Classical spins with compass, Dzyaloshinskii–Moriya and off-diagonal terms on the simple cubic lattice, with J₁, K₁, D₁ and Γ₂

The infinite simple cubic lattice consists of the integer points (x, y, z), with metric R² = x² + y² + z². Each site has a classical unit vector S in three dimensions, and each pair of class 1 has the energy J₁ S·S′ + K₁(n·S)(n·S′) + D₁ n·(S×S′) and each pair of class 2 has the energy −Γ₂ n_αn_β(S_αS′_β + S_βS′_α). For the separation (x, y, z) from S to S′, n is the shortest integer vector along it, and α, β are the axes on which n is not zero.

class | R² | example | pairs per site
1 | 1 | (0,0,0) to (1,0,0) | 3
2 | 2 | (0,0,0) to (1,1,0) | 6

Bound the ground-state energy per site, E₀, for (J₁, K₁, D₁, Γ₂) = (−6, −5, 1, 3), (2, 1, −4, −1), (1, −4, −1, 1) and (−3, −3, −1, −3).

Decimal bounds are rounded outwards (lower ones down, upper ones up). Gaps come from the printed bounds.

The Luttinger–Tisza method relaxes |S| = 1 on every site to ⟨|S|²⟩ = 1 on average. The energy is then a quadratic form in Fourier modes, so E₀ ≥ min λ(k), where λ is the lowest eigenvalue of Λ = ½ Σ M e^(ik·r), summed over the separations r, with M the matrix of a bond S·MS′. Here k·r = ux + vy + wz. The nonzero upper entries are
Λ(x,x) = J₁(cos u + cos v + cos w) + K₁ cos u
Λ(x,y) = D₁ i sin w + 2Γ₂ sin u sin v
Λ(x,z) = −D₁ i sin v + 2Γ₂ sin u sin w
Λ(y,y) = J₁(cos u + cos v + cos w) + K₁ cos v
Λ(y,z) = D₁ i sin u + 2Γ₂ sin v sin w
Λ(z,z) = J₁(cos u + cos v + cos w) + K₁ cos w

Symmetric points of the zone, with some exact eigenvalues, are:
k₁ = (0°, 0°, 0°): 3J₁ + K₁ (×3)
k₂ = (180°, 0°, 0°): J₁ − K₁, J₁ + K₁ (×2)
k₃ = (180°, 180°, 0°): −J₁ − K₁ (×2), K₁ − J₁
k₄ = (180°, 180°, 180°): −3J₁ − K₁ (×3)

For (−6, −5, 1, 3), the largest singular value of M is 11 in class 1 and 3 in class 2, so term by term E₀ ≥ −3·11 − 6·3 = −51.
In floating point, λ = −23, −11, 1, 23 at the symmetric points. The least found is −23.1347, at k = (8.8°, 8.8°, 8.8°). A grid of N steps along each reciprocal period misses at most B(2π/N)²/8, where B sums bounds on Λ's second derivatives in those phases. With B = 69, the grids N = 8, 64, 8192 (refined only where needed, in interval arithmetic) have the least λ = −23, −23.1256, −23.13466, and so prove E₀ ≥ −28.4, −23.209, −23.1347, in 1 s.
Parallel spins along (−1,0,0) have energies per site, coupling by coupling, of (−18, −5, 0, 0) and E = −23. Coplanar spins at azimuth k·r on the site at r, with k = (−8.8°, 8.8°, 8.8°), all at polar angle 90° (as whenever none is given), turning right-handedly about (1,−1,−1) and averaged over a common phase, have energies (−17.7881, −4.9411, −0.2650, −0.1404) and E ≤ −23.1346. So −23.1347 ≤ E₀ ≤ −23.1346. Relative to the size of the upper bound, the gaps were 120% (terms) and 0.00043% (Luttinger–Tisza, all from the grid and rounding).

For (2, 1, −4, −1), the largest singular value of M is √20 in class 1 and 1 in class 2, so term by term E₀ ≥ −3·√20 − 6·1 ≥ −19.42.
Here λ = 7, 1, −3, −7 at the symmetric points. The least found is −9.4721, at k = (180°, 180°, 116.6°). With B = 24, the grids N = 8, 64, 8192 have the least λ = −9.2426, −9.4705, −9.4721, and so prove E₀ ≥ −11.1, −9.500, −9.4722, in 0.6 s.
Coplanar spins, optimized in the 6-site cell with periods (1,1,0), (1,−1,0), (0,0,3) (directions not listed), have energies (−5.0000, −1, −3.4641, 0) and E ≤ −9.4641. Coplanar spins with k = (180°, 180°, 116.6°), turning right-handedly about (0,0,1) and averaged over a common phase, have energies (−4.8955, −1, −3.5766, 0) and E ≤ −9.4721. So −9.4722 ≤ E₀ ≤ −9.4721. The gaps were 105% (terms) and 0.0011% (Luttinger–Tisza, all from the grid and rounding).

For (1, −4, −1, 1), the largest singular value of M is 3 in class 1 and 1 in class 2, so term by term E₀ ≥ −3·3 − 6·1 = −15.
Here λ = −1, −3, −5, 1 at the symmetric points. The least found is −5, at k₃. With B = 21, the grids N = 8, 64, 8192 each have the least λ = −5, and so prove E₀ ≥ −6.7, −5.026, −5.0001, in 0.5 s.
Collinear spins with periods (1,0,0), (0,1,1), (0,1,−1), pointing along [−1,0,0] at (0,0,0); [1,0,0] at (0,1,0), have energies (−1, −4, 0, 0) and E = −5. So −5.0001 ≤ E₀ ≤ −5. The gaps were 200% (terms) and 0.0020% (Luttinger–Tisza, all from the grid and rounding).

For (−3, −3, −1, −3), the largest singular value of M is 6 in class 1 and 3 in class 2, so term by term E₀ ≥ −3·6 − 6·3 = −36.
Here λ = −12, −6, 0, 12 at the symmetric points. The least found is −15, at k = (60°, 60°, 60°). With B = 54, the grids N = 8, 64, 8192 have the least λ = −14.4853, −14.9902, −15.0000, and so prove E₀ ≥ −18.7, −15.056, −15.0001, in 0.5 s. The eigenvector there is linearly polarized.
Noncoplanar spins, optimized in the 6-site cell with periods (1,0,1), (0,1,1), (2,2,−2) (directions not listed), have energies (−6.5358, −2.1786, −0.0031, −3.9901) and E ≤ −12.7076. So −15.0001 ≤ E₀ ≤ −12.7076. The gaps were 183% (terms) and 18% (Luttinger–Tisza).